Three different atoms in a one-dimensional trap

Atoms A, B and C of masses 2, 1 and 2 move on a continuous line, each in a harmonic trap with ħ = ω = 1. Pairs repel by gδ(x − x′), with g(AB) = 2, g(AC) = 1 and g(BC) = 1. E is the third level of even parity of the internal motion, without the centre of mass's ½.

Bounds are rounded outwards (lower ones down, upper ones up). Gaps come from the printed numbers.

In mass-scaled coordinates this is a plane oscillator, where a pair of reduced mass μ makes a δ line of strength γ = g√μ: 2√(2/3) = 1.6330 for AB, 1√1 = 1.0000 for AC and 1√(2/3) = 0.81650 for BC. Each ordering fills a wedge of angle φ, with cos²φ = (2/3) × 1/2² = 1/6 (65.91°) for BAC, cos²φ = (2/3) × (2/3)/1² = 4/9 (48.19°) for ABC and cos²φ = 1 × (2/3)/2² = 1/6 (65.91°) for ACB. Free levels are 1, 3, 3, 3, 5, 5, 5, 5, …, and hard cores on all three pairs give 1 + 180°/48.19° in ABC, so 3 ≤ E ≤ 4.736.

In the free states with (2, 0), (1, 1) and (0, 2) quanta along and across AB, √π V = 1.6330 × [[1, 0, 0], [0, 0, 0], [0, 0, 1/2]] + 1.0000 × [[3/8, −0.1318, 5/24], [−0.1318, 5/12, 0.3953], [5/24, 0.3953, 17/24]] + 0.81650 × [[19/54, −0.1171, 10/27], [−0.1171, 20/27, −0.2342], [10/27, −0.2342, 11/27]] ≈ [[2.295, −0.227, 0.511], [−0.227, 1.021, 0.204], [0.511, 0.204, 1.857]], with eigenvalues 0.881, 1.656 and 2.636, so first order estimates 3 + 1.656/√π = 3.934.

Weinstein weakens each line by letting it act on only n Hermite modes. With G their free resolvent, each negative eigenvalue of 1/γ + G(ε) is a level lifted above ε. Take ε = 3.19 and the mode exp(−x²/2), which leaves 2.69 for the motion across. On one line G = Γ(−1.095)/2Γ(−0.595) = −1.3902. Between lines √π G = Σⱼ C(2j, j) 4⁻ʲ cos²ʲφ/(2j + 1 − ε):
AB and AC: −1/2.19 − (1/12)/0.19 + (1/96)/1.81 + (5/3456)/3.81 + 0.000211/5.81 + …, so the whole series gives G = −0.5016
AB and BC: −1/2.19 − (2/9)/0.19 + (2/27)/1.81 + (20/729)/3.81 + (70/6561)/5.81 + …, so G = −0.8888
AC and BC: −1/2.19 − (1/12)/0.19 + (1/96)/1.81 + (5/3456)/3.81 + 0.000211/5.81 + …, so G = −0.5016.
On AB, AC and BC, 1/γ + G = [[0.6124 − 1.3902, −0.5016, −0.8888], [−0.5016, 1.0000 − 1.3902, −0.5016], [−0.8888, −0.5016, 1.2247 − 1.3902]], with eigenvalues −1.77, −0.055 and 0.490. Of four free levels under 3.19, two can stay, so E ≥ 3.19. At 3.24, [[−0.458, −0.444, −0.745], [−0.444, −0.071, −0.444], [−0.745, −0.444, 0.154]] lifts one of four, too few.

Rayleigh–Ritz with polynomials in each wedge's polar coordinates gives upper bounds. Gaps are relative to the shift from 3, about 0.650.
n | trial functions | lower | upper | gap | time
1 | 7 | 3.19 | 4.66 | 226% | 90 ms
2 | 19 | 3.648 | 3.678 | 4.6% | 0.10 s
4 | 61 | 3.64996 | 3.65014 | 0.028% | 0.12 s
8 | 127 | 3.650088 | 3.650130 | 0.0065% | 0.18 s
16 | 271 | 3.650116 | 3.650130 | 0.0022% | 0.37 s
32 | 433 | 3.6501251 | 3.6501293 | 0.00065% | 0.69 s
So 3.6501251 ≤ E ≤ 3.6501293. Eight modes give 3.460 without AB (whose trial ⟨V⟩ is 0.206), 3.460 without AC (whose trial ⟨V⟩ is 0.143) and 3.583 without BC (whose trial ⟨V⟩ is 0.085).

The same methods enclose the other low levels of this symmetry.
level | free | bounds (lower at n = 8) | all cores hard
lowest | 1 | [2.1922, 2.1933] | 1 + 180°/65.91° ≈ 3.731 in BAC
second | 3 | [3.323136, 3.323139] | 1 + 180°/65.91° ≈ 3.731 in ACB
fourth | 3 | [4.0360, 4.0386] | 3 + 180°/65.91° ≈ 5.731 in BAC
fifth | 5 | [5.264956, 5.264959] | 3 + 180°/65.91° ≈ 5.731 in ACB
sixth | 5 | [5.308848, 5.308867] | 1 + 360°/65.91° ≈ 6.462 in BAC

Scaling all couplings:
g(AB), g(AC), g(BC) | lower at n = 16 | upper
0.2, 0.1, 0.1 | 3.0900147 | 3.0900150
1, 0.5, 0.5 | 3.3873194 | 3.3873246
4, 2, 2 | 3.967465 | 3.967482
20, 10, 10 | 4.5174117 | 4.5174134